The form factor and mean inverse square radius of a quark pair in the Cornell potential, for l = 2

One particle moves in the 3D continuum with H = −½∇² + V, where V = −3/(2r) + r. Its lowest state with angular momentum l = 2 is ψ, with energy E₀. Enclose the form factor F = ⟨sin(qr)/(qr)⟩ at q = 1 and the mean inverse square radius ⟨1/r²⟩, using trial functions that are r² exp(−κr) times a polynomial of n terms. Bounds are rounded outwards. Widths are taken from the printed bounds; other table entries, intermediate steps and diagnostics use unrounded values.

The bound τ is rounded up, except where it multiplies another number. The table's energies E and the margin after “within” are rounded up too.

As r is convex in 1/r, it lies above its tangent at r = 7/3, 14/3 − 49/(9r). So V ≥ 14/3 − 125/(18r), and the second l = 2 level is at least β = 14/3 − (125/18)²/32 = 32759/10368 ≈ 3.159.

Take the radial trial function φ = g = r² exp(−8r/5). Averages over the density g²r² are [rᵏ] = (k + 6)!/(720×(16/5)ᵏ). Hφ = hg, with h = 33/(10r) − 32/25 + r. So E = [h] = 44/25 − 32/25 + 35/16 = 1067/400 = 2.6675, and [h²] = 11616/3125 − 2816/625 + 5149/625 − 28/5 + 175/32 = 731867/100000 = 7.31867, which before rounding leaves the variance σ² ≈ 0.20311. By Temple and Eckart, φ's angle to ψ has tan θ ≤ τ = σ/(β − E) = 0.45068/0.49213 ≈ 0.9158.

Expanding ⟨ψ|A|φ⟩ about either state shows that their means differ by at most τ(Δ + Δ_ψ), where Δ and Δ_ψ are the standard deviations of A in φ and ψ. For A = sin(r)/(r), φ has ⟨A⟩ ≈ 0.3911 and ⟨A²⟩ ≈ 0.24100, so Δ = 0.2967. The gap limits ψ's spread: Aψ's excited part has the energy ½⟨A′²⟩, so Δ_ψ² ≤ ⟨A′²⟩/(2(β − E)) ≤ 0.5040², as |A′| ≤ 1/2. So ⟨A⟩ ≤ 0.3911 + 0.9158×(0.2967 + 0.5040) ≈ 1.125, and likewise ⟨A⟩ ≥ −0.343. Trivially, also ⟨A⟩ ≤ 1.

For A = 1/r², Hardy's inequality for l = 2 gives A ≤ 8T/25. For l = 2, the kinetic energy T obeys T/2 − 3/(2r) ≥ −1/4, so T ≤ 2(H + 1/4). The error δ = φ − ψ cos θ has ‖δ‖² ≤ τ²/(1 + τ²) = 0.4562 and, by Temple, ⟨δ|H − E₀|δ⟩ = E − E₀ ≤ σ²/(β − E) = 0.413. So ⟨δ|T|δ⟩ ≤ 2(0.413 + 0.456×2.917) ≈ 3.49. In φ, ⟨A⟩ = 128/375 ≈ 0.3413, and since √⟨A⟩ is a norm, cos θ √⟨A⟩ in ψ is within 1.06 of 0.5842. That gives [0.00, 4.95].

Each row takes the round κ with the least τ, in a range set by a numerical estimate of ⟨r⟩, with round coefficients up to n = 2 and Ritz vectors beyond, all evaluated in exact rationals. The times leave out the search:
n | κ | ms | E | σ | τ | F in φ | in ψ | ⟨1/r²⟩ in φ | in ψ
1 | 8/5 | 0.3 | 2.66750 | 0.451 | 0.916 | 0.3911 | [−0.35, 1.00] | 0.3413 | [0.00, 4.95]
2 | 9/4 | 0.8 | 2.60575 | 0.210 | 0.379 | 0.4657 | [0.188, 0.744] | 0.3748 | [0.00, 1.49]
3 | 8/3 | 1 | 2.59428 | 0.103 | 0.183 | 0.4495 | [0.318, 0.581] | 0.3465 | [0.104, 0.754]
4 | 3 | 2 | 2.59288 | 0.0432 | 0.0762 | 0.4511 | [0.396, 0.506] | 0.3464 | [0.226, 0.494]
6 | 7/3 | 2 | 2.59233 | 0.00914 | 0.0162 | 0.4523 | [0.440, 0.464] | 0.3466 | [0.319, 0.376]
8 | 7/2 | 3 | 2.59232 | 0.00104 | 0.00184 | 0.4523 | [0.4510, 0.4537] | 0.3466 | [0.3433, 0.3498]
12 | 7/2 | 7 | 2.59232 | 2.98×10⁻⁵ | 5.26×10⁻⁵ | 0.452317 | [0.452280, 0.452355] | 0.34657 | [0.34647, 0.34666]

The last intervals are 0.017% and 0.055% of their middles wide. Finite differences (uncertified) give F = 0.4523 and ⟨1/r²⟩ = 0.3466, and the rest of the spectrum from 3.82, so β keeps 46% of the gap. The worked φ's true tan θ is 0.20, against 0.92. For F, the true Δ_ψ is 0.242, against the last row's bound of 0.470.